9 repelling beads joined by 11 springs

Classical beads a to i move in three dimensions. Each of the springs ab, bc, bf, cd, cg, de, di, ef, ei, fg, gh has the energy r²/2, and each of the 36 pairs of beads adds −ln r, r being their distance. Springs can cross. Enclose the lowest energy E₀.

Bounds are rounded outwards (lower ones down, upper ones up), the best c down, and energies in other dimensions up. Gaps come from the printed bounds.

For any w > 0, −ln r ≥ m(w) − wr²/2 with m = (1 + ln w)/2, and equality at w = 1/r². Giving each pair a weight w leaves Σ m(w) plus a quadratic form in the positions, with the matrix Ω = L − L(w), where L is the springs' graph Laplacian and L(w) that of the weights. So Ω ⪰ 0 proves E₀ ≥ Σ m(w).

Equal weights. The degrees are 1, 3, 3, 3, 3, 3, 3, 1, 2, and det(λ − L) = λ(λ² − 4λ + 2)²(λ² − 7λ + 9)(λ² − 7λ + 11). Its lowest nonzero root, 0.5858, must cover the eigenvalue 9w of L(w), so w = 0.06508 (rounded down) and E₀ ≥ −31.18.

Paths. There are 11, 14, 8, 3 pairs at graph distances D = 1, 2, 3, 4. Try w = c/D². By Cauchy–Schwarz a pair's r² is at most D times the sum of r² along a shortest path, so it loads each spring there by c/D, shared equally among such paths. The loads, divided by c, are
cd ef: 1 + 4/2 + 3/3 + 1/4 = 4.25
bc bf cg fg: 1 + 3/2 + (5/2)/3 + 1/4 = 3.5833
ab gh: 1 + 2/2 + 3/3 + 2/4 = 3.5
di ei: 1 + 1/2 + 1/3 + 1/4 = 2.0833
de: 1 + 2/2 = 2
Loads up to 1 keep Ω ⪰ 0, so c ≈ 0.2353. The unrounded c gives m ≈ −0.2235, −0.9166, −1.3221, −1.6098 and E₀ ≥ −30.70. Testing Ω directly allows c = 0.3199, for −25.17.

Free weights. E is convex in the Gram matrix of the beads, so its minimum in 8 dimensions is easy to find, and its unrounded distances give the best w, here rounded down.
pairs | D | r | w | m
ab gh | 1 | 1.900 | 0.276 | −0.14368
bc bf cg fg | 1 | 1.855 | 0.29 | −0.11894
cd ef | 1 | 2.233 | 0.2 | −0.30472
de | 1 | 1.084 | 0.851 | 0.41933
di ei | 1 | 1.389 | 0.518 | 0.17111
ac af ch fh | 2 | 3.690 | 0.0734 | −0.80592
bd be dg eg | 2 | 3.593 | 0.0774 | −0.77938
bg | 2 | 2.743 | 0.132 | −0.51248
ce df | 2 | 2.542 | 0.154 | −0.43540
cf | 2 | 1.362 | 0.539 | 0.19098
ci fi | 2 | 3.573 | 0.0783 | −0.77360
ad ae dh eh | 3 | 5.314 | 0.0354 | −1.17052
ag bh | 3 | 4.405 | 0.0515 | −0.98309
bi gi | 3 | 4.757 | 0.0441 | −1.06065
ah | 4 | 5.758 | 0.0301 | −1.25162
ai hi | 4 | 6.397 | 0.0244 | −1.35659
Ω has the diagonal 0.4, 1.762, 1.302, 1.051, 1.051, 1.302, 1.762, 0.4, 0.67, and exact elimination finds only the positive pivots 0.400, 0.452, 0.552, 0.294, 0.704, 0.009, 0.03, 0.0007. So E₀ ≥ −22.427. Weights of 14 digits (<0.01 s) give −22.398897, and with the best of 150 descents in 3D,
−22.398897 ≤ E₀ ≤ −22.398896.

Relative to the spring energy, which the virial theorem fixes at 18, the gap is 49% with equal weights, 46% with paths, 15% with the best c and under 0.0001% with free weights. The relaxed optimum spans 3 dimensions (numerically), with Σx² = 33.9, 20.3, 1.51 along its principal axes. The best energies found in 1D (−17.3249) and in 2D (−22.0568) obey the same bound.